Weighted Anderson clusters for a spin-½ Heisenberg strip with three sites, one hexagon and one octagon per cell

Each cell n ∈ ℤ has spins aₙ, bₙ and cₙ of length ½ (ħ = 1), and

H = Σₙ [aₙ·bₙ + bₙ·aₙ₊₁ + aₙ·cₙ + cₙ·aₙ₊₂].

Bound the ground-state energy per cell, e, by sharing each coupling among its copies in a finite cluster, equally and then optimally.

Gaps and percentage ranges come from the printed, rounded bounds, and the ranges are rounded outwards (lower ends down, upper ends up).

If the translates of K add up to H, then e is at least K's lowest level. All bounds are verified and rounded outwards. On the consecutive sites c₁, a₂, b₂, c₂, a₃ (written c₁…a₃), equal shares give

K = a₂·b₂ + b₂·a₃ + a₂·c₂ + c₁·a₃.

The sectors of K begin at −1.928 for total spin ½ (5 multiplets), −0.809 for 3/2 (4) and 1 for 5/2 (1). The lowest is a root of 4λ³ + 8λ² − λ − 3. So e ≥ −1.928.

On c₁…c₃, equal shares give

K = (1/2) (a₂·b₂ + a₃·b₃ + a₂·c₂ + a₃·c₃) + b₂·a₃ + c₁·a₃.

The sectors of K begin at −1.452 for total spin ½ (14 multiplets), −1.626 for 3/2 (14), −0.959 for 5/2 (6) and 1 for 7/2 (1). So e ≥ −1.626.

The lowest multiplet has ⟨a₂·b₂⟩ = −0.32 and ⟨a₃·b₃⟩ = −0.27; ⟨a₂·c₂⟩ = −0.62 and ⟨a₃·c₃⟩ = −0.27. To first order, moving part of a positive coupling to a copy with a higher mean raises the level. Optimizing and rounding gives

K = a₃·b₃ + b₂·a₃ + a₃·c₃ + c₁·a₃.

The sectors of K begin at −1.5 for total spin ½, −1.5 for 3/2, −1.5 for 5/2 and 1 for 7/2. So e ≥ −1.5. These shares leave a₂ and c₂ out altogether.

Matrix-product states of bond dimension χ give e ≤ −1.235 (χ = 2), −1.423 (χ = 4), −1.429 (χ = 8) and −1.430 (χ = 16 to 48). For 12 of the 25 clusters tried, picked by their results, the table has the lower bound with equal shares, that level's total spin, and the bound with optimized shares. A gap is the distance to −1.430 as a fraction of |e| ≈ 1.430.

cluster | spins | states | equal shares | total spin | gap | optimized | gap | time
c₁…a₃ | 5 | 32 | −1.928 | ½ | 35% | −1.928 | 35% | 0.01 s
b₁…a₃ | 6 | 64 | −1.872 | 1 | 31% | −1.868 | 31% | 0.02 s
c₁…c₃ | 7 | 128 | −1.626 | 3/2 | 14% | −1.500 | 4.9% | 0.04 s
b₁…c₃ | 8 | 256 | −1.599 | 2 | 12% | −1.497 | 4.7% | 0.06 s
a₁…c₃ | 9 | 512 | −1.617 | 3/2 | 13% | −1.496 | 4.6% | 0.1 s
c₁…c₄ | 10 | 1024 | −1.529 | 2 | 6.9% | −1.479 | 3.4% | 0.2 s
a₁…b₄ | 11 | 2048 | −1.583 | 3/2 | 11% | −1.492 | 4.3% | 0.5 s
b₁…c₄ | 11 | 2048 | −1.518 | 5/2 | 6.2% | −1.476 | 3.2% | 0.4 s
c₁…a₅ | 11 | 2048 | −1.571 | 3/2 | 9.9% | −1.477 | 3.3% | 0.2 s
b₁…a₅ | 12 | 4096 | −1.545 | 2 | 8.0% | −1.474 | 3.1% | 0.7 s
c₁…c₅ | 13 | 8192 | −1.503 | 5/2 | 5.1% | −1.460 | 2.1% | 1 s
b₁…c₅ | 14 | 16384 | −1.493 | 3 | 4.4% | −1.459 | 2.0% | 14 s

So −1.459 ≤ e ≤ −1.430. The lower bound comes from the row b₁…c₅, whose shares are listed below. Optimized, c₁…c₄ already beats the −1.493 of 14 spins with equal shares. The cluster a₁…b₄, which cuts b₀·a₁, c₋₁·a₁, c₀·a₂ on the left and b₄·a₅, a₄·c₄, c₃·a₅ on the right, leaves an optimized gap of 0.062, which is 1.3 times the 0.046 of b₁…c₄, which cuts a₁·b₁, a₁·c₁, c₀·a₂ on the left and b₄·a₅, c₃·a₅, c₄·a₆ on the right. On b₁…c₄ optimizing gains 0.042. With the rest kept equal, reweighting aₙ·bₙ alone recovers 8% of the unrounded gain; bₙ·aₙ₊₁ alone, 36%; aₙ·cₙ alone, 1%; cₙ·aₙ₊₂ alone, 6% (separate gains need not add up).

On b₁…c₅, the rounded shares below, listed from left to right, prove e ≥ −1.459. At the optimum, some state of the lowest level gives all copies of a term one mean. The means are uncertified.

term | copies' means at equal shares | new shares | common mean at the optimum | trial state
aₙ·bₙ | −0.39, −0.32, −0.33, −0.37 | 0.04, 0.38, 0.32, 0.26 | −0.355 | −0.360
bₙ·aₙ₊₁ | −0.48, −0.31, −0.33, −0.32 | 0.02, 0.32, 0.33, 0.33 | −0.357 | −0.360
aₙ·cₙ | −0.34, −0.29, −0.38, −0.37 | 0.05, 0.41, 0.26, 0.28 | −0.368 | −0.356
cₙ·aₙ₊₂ | −0.49, −0.41, −0.41 | 0.33, 0.29, 0.38 | −0.378 | −0.356

The classical energy is −1, so fluctuations deepen it by 43.0 to 45.9%. Linear spin-wave theory gives −1.4128, above [−1.459, −1.430].

With coupling J on cₙ·aₙ₊₂, the cluster c₁…c₃ has these rounded best shares. The upper bounds use χ ≤ 16.

J | equal-share bound | shares of aₙ·bₙ | aₙ·cₙ | e ≥ | e ≤
0.25 | −1.362 | 0.15, 0.85 | 0.05, 0.95 | −1.284 | −1.233
0.5 | −1.426 | 0, 1 | 0, 1 | −1.344 | −1.283
1.5 | −1.897 | 0, 1 | 0, 1 | −1.715 | −1.636
2 | −2.209 | 0, 1 | 0, 1 | −1.975 | −1.893